Certified bond orders and spin correlations of a C₁₂H₁₂ non-Kekulé diradical with one hexagon in the extended Hubbard model

The molecule is C₁₂H₁₂, with the SMILES [CH2]C(=C)c1ccc(C=C)c([CH2])c1. Its 12 carbons, numbered in that order, have one π orbital each, and the 12 bonds are 1–2–3, 4–5–6–7–8–9, 10–11, 2–4, 4–12, 7–10 and 10–12. The Hamiltonian is H = −t Σ hᵢⱼ + U Σ nᵢ↑nᵢ↓ + V Σ (nᵢ − 1)(nⱼ − 1), where hᵢⱼ = Σσ (c†ᵢσ cⱼσ + h.c.) hops along a bond. Here t = 1, U = 6 and V = 1.5 on the bonds, so energies are in units of t.

Consider the lowest state of this finite lattice model with 12 π electrons and total spin S = Sᶻ = 0, or the equal mixture if there are several. We bound its expectation values of 12 local operators X, such as h₈₉, n₁↑n₁↓ and S₈·S₉. A bond's order is ⟨hᵢⱼ⟩/2.

Bounds are rounded outwards (lower ones down, upper ones up, after a tiny safety margin that can shift even round values). Ratios and percentages come from the printed numbers.

The Hückel levels are ±2.308, ±1.830, ±1.264, ±1.136, ±0.659 and 0 (twice), so 12 free electrons leave an open shell, with two in the two orbitals at 0. A Lanczos vector of spin 0 over 853,776 determinants shows that the lowest singlet has ⟨H⟩ ≤ −6.0314, against −4.9249 for the best determinant found, a correlation energy of 1.1065. So that singlet's ⟨X⟩ lies between the least and greatest values over all moments that obey its ceiling on ⟨H⟩, make ⟨A†B⟩ a positive semidefinite matrix, and have ⟨A†Z⟩ = 0 for Z = Σnᵢ − 12 and the total Sᶻ and S⁺. They are also invariant under spin rotations, particle–hole conjugation and the symmetry (1↔3). A and B run over 1, cᵢσ, nᵢ, nᵢ↑nᵢ↓, cᵢ↑cᵢ↓ and the spins Sᵢ and the families below, together with adjoints, spin-rotated images and i ↔ j.

level | added | moments | ⟨H⟩ ≥ | room under the ceiling | room/correlation energy | seconds for all X
1 | nᵢ↓cᵢ↑ on the 12 atoms | 346 | −9.3515 | 3.3201 | 300% | 2.7
2 | c†ᵢσ cⱼσ′ and cᵢσ cⱼσ′ on the 12 bonds | 737 | −7.2031 | 1.1717 | 106% | 11
3 | Sᶻᵢcⱼ↑ + S⁻ᵢcⱼ↓ on the 12 bonds; nᵢcⱼ↑ on the 12 bonds | 1465 | −6.5901 | 0.5587 | 50% | 39
4 | stationarity conditions, ⟨[H, A†B]⟩ = 0, true of any eigenstate, for A and B of the form cᵢ↑ or nᵢ↓cᵢ↑ | 1528 | −6.5505 | 0.5191 | 47% | 49

Each end of each interval on ⟨X⟩ has its own verified certificate.

X | level 1 | level 2 | level 3 | level 4 | symmetry-averaged trial state
h₁₂ | [−0.76, 1.42] | [0.00, 1.40] | [0.305, 1.320] | [0.454, 1.087] | 0.927
h₂₄ | [−1.45, 2.01] | [−0.57, 1.77] | [−0.205, 1.489] | [−0.072, 1.284] | 0.573
h₄₅ | [−1.49, 2.01] | [−0.48, 1.87] | [−0.036, 1.673] | [0.052, 1.435] | 0.852
h₄,₁₂ | [−1.52, 2.01] | [−0.43, 1.89] | [0.020, 1.723] | [0.106, 1.481] | 0.959
h₅₆ | [−1.53, 2.01] | [−0.40, 1.94] | [0.058, 1.780] | [0.127, 1.465] | 0.966
h₈₉ | [−1.61, 2.01] | [−0.46, 2.00] | [0.044, 1.884] | [0.131, 1.378] | 1.213
h₈₉ − h₂₄ | [−2.90, 3.17] | [−1.54, 2.11] | [−0.921, 1.694] | [−0.676, 1.331] | 0.640
n₁↑n₁↓ | [−0.01, 0.38] | [0.000, 0.174] | [0.004, 0.129] | [0.020, 0.095] | 0.046
n₁₀↑n₁₀↓ | [−0.01, 0.50] | [0.00, 0.36] | [0.022, 0.262] | [0.061, 0.214] | 0.108
S₁·S₃ | [−0.76, 0.76] | [−0.75, 0.75] | [−0.672, 0.724] | [−0.653, 0.678] | 0.206
S₂·S₄ | [−0.75, 0.75] | [−0.69, 0.26] | [−0.569, 0.198] | [−0.528, 0.185] | −0.145
S₈·S₉ | [−0.76, 0.76] | [−0.75, 0.26] | [−0.733, 0.199] | [−0.647, 0.161] | −0.560

No level proves that bond 8–9 has a higher order than 2–4 or that the spins on atoms 1 and 3 are ferromagnetically correlated, as in the trial state. Subtracting level 4's intervals of h₈₉ and h₂₄ would give [−1.153, 1.450], 1.30 times as wide as bounding the difference itself. Stationarity narrows the intervals by 5% for S₁·S₃ up to 40% for n₁↑n₁↓.

A worse trial state raises the ceiling. At level 3 the interval for h₂₄ then grows like this:

ceiling raised by | room | interval | width/√room
0 | 0.5587 | [−0.205, 1.489] | 2.3
0.6 | 1.1587 | [−0.578, 1.767] | 2.2
2 | 2.5587 | [−1.179, 1.991] | 2.0
8 | 8.5587 | [−2.001, 2.001] | 1.4

From the first row to the third, the width goes as the room to the power 0.41.